The monomer–dimer gas on the four-dimensional hypercubic lattice

The infinite four-dimensional hypercubic lattice has a site at each integer (r₁,r₂,r₃,r₄). Bonds join sites that differ by (1,0,0,0), (0,1,0,0), (0,0,1,0) or (0,0,0,1). Dimers cover bonds, no two sharing a site, with activity z = 1. Bound the pressure p = lim (ln Z)/N per site.

Bounds are rounded outwards (lower ones down, upper ones up), and the gaps between them come from the printed numbers.

By Heilmann–Lieb the matching polynomial's roots are real, with squares x ≤ 4(8 − 1) = 28. So p is the mean of g(x) = ½ ln(1 + x), whose derivatives alternate in sign. By Godsil, ⟨xᵏ⟩ counts closed walks of length 2k on the tree of self-avoiding paths.

From any site, the paths of 1, 2, … steps number 8, 56, 392, 2696, 18584, and the closed walks of 2, 4, … steps 8, 8² + 8×7 = 120, 8³ + 2×8×56 + 8×7² + 392 = 2192, then 44200 and 946128.
With six rings of 4 bonds per cell, the mean first departs from that on the tree of all non-reversing paths at k = 4: 44248 − 8×6 = 44200.

For k = 0, 1, …, the moments mₖ = ⟨xᵏ⟩ begin 1, 8, 120, 2192, 44200, 946128, 21081024, 483438432. The means of (28 − x)xᵏ begin 20, 104, 1168, 17176, 291472, 5410560.

A Gauss, Radau or Lobatto rule replaces the spectrum by a few weighted nodes with the same moments up to order K, fixing none, one or both ends of x's range as nodes. The others are the roots of a polynomial that is orthogonal under the weight which vanishes at those ends. The rule integrates a Hermite interpolant of g, whose remainder has one sign, so rules with a node at 0 give lower bounds and the others upper bounds.
K = 1: Lobatto gives (5/7) g(0) + (2/7) g(28), so p ≥ 0.481.
   Gauss gives g(8), so p ≤ 1.099.
K = 2: Radau gives (7/15) g(0) + (8/15) g(15), so p ≥ 0.739.
   Radau gives (50/57) g(26/5) + (7/57) g(28) ≈ 0.800241 + 0.206764, so p ≤ 1.008.
K = 3: Lobatto gives (28/73) g(0) + 0.5522 g(146/13) + (7/109) g(28) ≈ 0 + 0.691 + 0.108, so p ≥ 0.799.
   Gauss, from the roots of x² − 22x + 56, gives 0.6861 g(11 − √65) + 0.3139 g(11 + √65) ≈ 0.470 + 0.471, so p ≤ 0.941.
K = 4: Radau, from the roots of 49x² − 1415x + 7799, gives 0.3025 g(0) + 0.4962 g(7.416) + 0.2013 g(21.46) ≈ 0 + 0.5285 + 0.3132, so p ≥ 0.841.
   Radau, from the roots of 392x² − 6939x + 13190, gives 0.5985 g(2.166) + 0.3641 g(15.54) + 0.03738 g(28) ≈ 0.345 + 0.511 + 0.063, so p ≤ 0.919.
K = 5: Lobatto, from the roots of 1319x² − 32036x + 141951, gives 0.2636 g(0) + 0.4605 g(5.831) + 0.2525 g(18.46) + 0.02336 g(28) ≈ 0 + 0.442 + 0.375 + 0.039, so p ≥ 0.856.
   Gauss, from the roots of 2359x³ − 84420x² + 734019x − 912680, gives 0.50038 g(1.4872) + 0.36242 g(11.322) + 0.137201 g(22.9772) ≈ 0.2280 + 0.4551 + 0.2180, so p ≤ 0.902.
K = 6: Radau, from the roots of 114085x³ − 4864357x² + 58071080x − 168552007, gives 0.2233 g(0) + 0.4072 g(4.288) + 0.27127 g(14.369) + 0.09825 g(23.98) ≈ 0 + 0.3391 + 0.3706 + 0.1581, so p ≥ 0.867.
   Radau, from the roots of 1309835x³ − 40620844x² + 296869908x − 296352530, gives 0.4482 g(1.182) + 0.3543 g(9.340) + 0.1822 g(20.49) + 0.01529 g(28) ≈ 0.175 + 0.414 + 0.279 + 0.026, so p ≤ 0.894.

Gaps are relative to the last row's midpoint, p ≈ 0.881.
K | p ≥ | p ≤ | gap/p
6 | 0.867 | 0.894 | 3.1%
7 | 0.872 | 0.889 | 1.9%
8 | 0.8760 | 0.8857 | 1.1%
9 | 0.8776 | 0.8836 | 0.68%
These rules and 9 exact moments took 2 s. The Mayer series begins 4 − 30 + 1096/3 − 5525 ≈ −5186, with growing terms. Over a range of z, K = 8 gives:
z | p ≥ | p ≤
1/4 | 0.45130 | 0.45161
1/2 | 0.6472 | 0.6495
1 | 0.8760 | 0.8857
2 | 1.128 | 1.156
4 | 1.395 | 1.454
10 | 1.761 | 1.878

The covered share of the sites is ρ = ⟨zx/(1 + zx)⟩. Its derivatives in x alternate too, and the rules without the top node are Padé approximants. These are the first few.
ρ ≤ 8z/(1 + 8z) ≤ 0.8889
ρ ≥ 8z/(1 + 15z) = 0.5000
ρ ≤ (8z + 56z²)/(1 + 22z + 56z²) ≤ 0.8102
ρ ≥ (392z + 5440z²)/(49 + 1415z + 7799z²) ≥ 0.6296
ρ ≤ (18872z + 392280z² + 912680z³)/(2359 + 84420z + 734019z² + 912680z³) ≤ 0.7637
K = 9 gives 0.703 ≤ ρ ≤ 0.727. The Bethe approximation, which ignores rings, gives p ≈ 0.8801, and that is not excluded by the bounds. As z → ∞, the upper rule for ½⟨ln x⟩ puts the entropy of close-packed dimers at most 0.6869 per site, where the Brègman–Kahn–Lovász bound ln(8!)/16 is 0.6628.